Symmetry sectors of spinless fermions on a bow tie

The bonds ⟨ij⟩ are 1–2, 1–3, 2–3, 3–4, 3–5, 4–5. N fermions have H = Σ [V nᵢnⱼ − t(cᵢ†cⱼ + cⱼ†cᵢ)]. Enclose the lowest eigenvalue E₀, and find its symmetry, for
  (a) N = 2; t = −2; V = 1
  (b) N = 2; t = 2 on 1–2, 4–5 and 3 elsewhere; V = −1 on 1–2, 4–5 and 6 elsewhere
  (c) N = 2; t = 3; V = −4
  (d) N = 2; t = 1 on 1–2, 4–5 and −1 elsewhere; V = 1

Bounds are rounded outwards (lower ones down, upper ones up), and the distance from E₀ to the levels of any other sector is rounded down.

(a) Label each site by its occupation, and order the creation operators by site. A symmetry relabels them, and reordering gives a sign. Split the 10 states by their signs under the site swap (1 2)(4 5) and the site swap (1 4)(2 5). In a sector, the amplitudes of a few configurations fix the rest, and each row below gives Hψ at one of them.

Sector (+ +), on 10100: one level, 3.

Sector (+ −), on 10100, 10010, 10001: [[3, 2, 2], [4, 0, 4], [4, 4, 0]]. Its characteristic polynomial is x³ − 3x² − 32x − 16 = (x + 4)(x² − 7x − 4). The factor x² − 7x − 4 first vanishes at 7/2 − √65/2 ≈ −0.53. The lowest root is −4.

Sector (− +), on 11000, 10100, 10001: [[1, 4, 0], [2, −1, 2], [0, 4, 0]]. Its polynomial is x³ − 17x + 8. At x = −4.35 − u, it is −(u³ + 13.05u² + 39.7675u + 0.362…), which has no zero for u ≥ 0, and at x = −4.34 it has the other sign, about 0.033. So the lowest root lies between −4.35 and −4.34.

Sector (− −), on 11000, 10100, 10010: [[1, 4, 0], [2, −1, 2], [0, 4, 0]]. Its polynomial is that of (− +).

So −4.35 ≤ E₀ ≤ −4.34, in sectors (− +) and (− −). Every level of the other sectors is at least 0.34 higher. A bound from the fully symmetric sector alone would have been false.

(b) Split the 10 states by their signs under the site swap (1 2)(4 5) and the site swap (1 4)(2 5).

Sector (+ +), on 10100: one level, 4.

Sector (+ −), on 10100, 10010, 10001: [[4, −3, −3], [−6, 0, −4], [−6, −4, 0]]. Its polynomial is x³ − 4x² − 52x + 208 = (x − 4)(x² − 52). The lowest root is −2√13 ≈ −7.2111.

Sector (− +), on 11000, 10100, 10001: [[−1, −6, 0], [−3, 8, −3], [0, −6, 0]]. Each diagonal entry, less the sizes of the rest of its row, gives the start of a Gershgorin disc: −7, 2, −6. So no level is below −7.

Sector (− −), on 11000, 10100, 10010: [[−1, −6, 0], [−3, 8, −3], [0, −6, 0]]. Gershgorin's discs start at −7, 2, −6. So no level is below −7.

So E₀ = −2√13 ≈ −7.2111, in sector (+ −). Every level of the other sectors is at least 0.21 higher. A bound from the fully symmetric sector alone would have been false.

(c) Split the 10 states by their signs under the site swap (1 2)(4 5) and the site swap (1 4)(2 5).

Sector (+ +), on 10100: one level, −7.

Sector (+ −), on 10100, 10010, 10001: [[−7, −3, −3], [−6, 0, −6], [−6, −6, 0]]. Its polynomial is x³ + 7x² − 72x − 36 = (x − 6)(x² + 13x + 6). The lowest root is −13/2 − √145/2 ≈ −12.5208.

Sector (− +), on 11000, 10100, 10001: [[−4, −6, 0], [−3, −1, −3], [0, −6, 0]]. Gershgorin's discs start at −10, −7, −6. So no level is below −10.

Sector (− −), on 11000, 10100, 10010: [[−4, −6, 0], [−3, −1, −3], [0, −6, 0]]. Gershgorin's discs start at −10, −7, −6. So no level is below −10.

So E₀ = −13/2 − √145/2 ≈ −12.5208, in sector (+ −). Every level of the other sectors is at least 2.52 higher. A bound from the fully symmetric sector alone would have been false.

(d) Split the 10 states by their signs under the site swap (1 2)(4 5) and the site swap (1 4)(2 5).

Sector (+ +), on 10100: one level, 0.

Sector (+ −), on 10100, 10010, 10001: [[0, 1, 1], [2, 0, −2], [2, −2, 0]]. Its polynomial is x³ − 8x + 8 = (x − 2)(x² + 2x − 4). The lowest root is −1 − √5 ≈ −3.2361.

Sector (− +), on 11000, 10100, 10001: [[1, 2, 0], [1, 2, 1], [0, 2, 0]]. Gershgorin's discs start at −1, 0, −2. So no level is below −2.

Sector (− −), on 11000, 10100, 10010: [[1, 2, 0], [1, 2, 1], [0, 2, 0]]. Gershgorin's discs start at −1, 0, −2. So no level is below −2.

So E₀ = −1 − √5 ≈ −3.2361, in sector (+ −). Every level of the other sectors is at least 1.23 higher. A bound from the fully symmetric sector alone would have been false.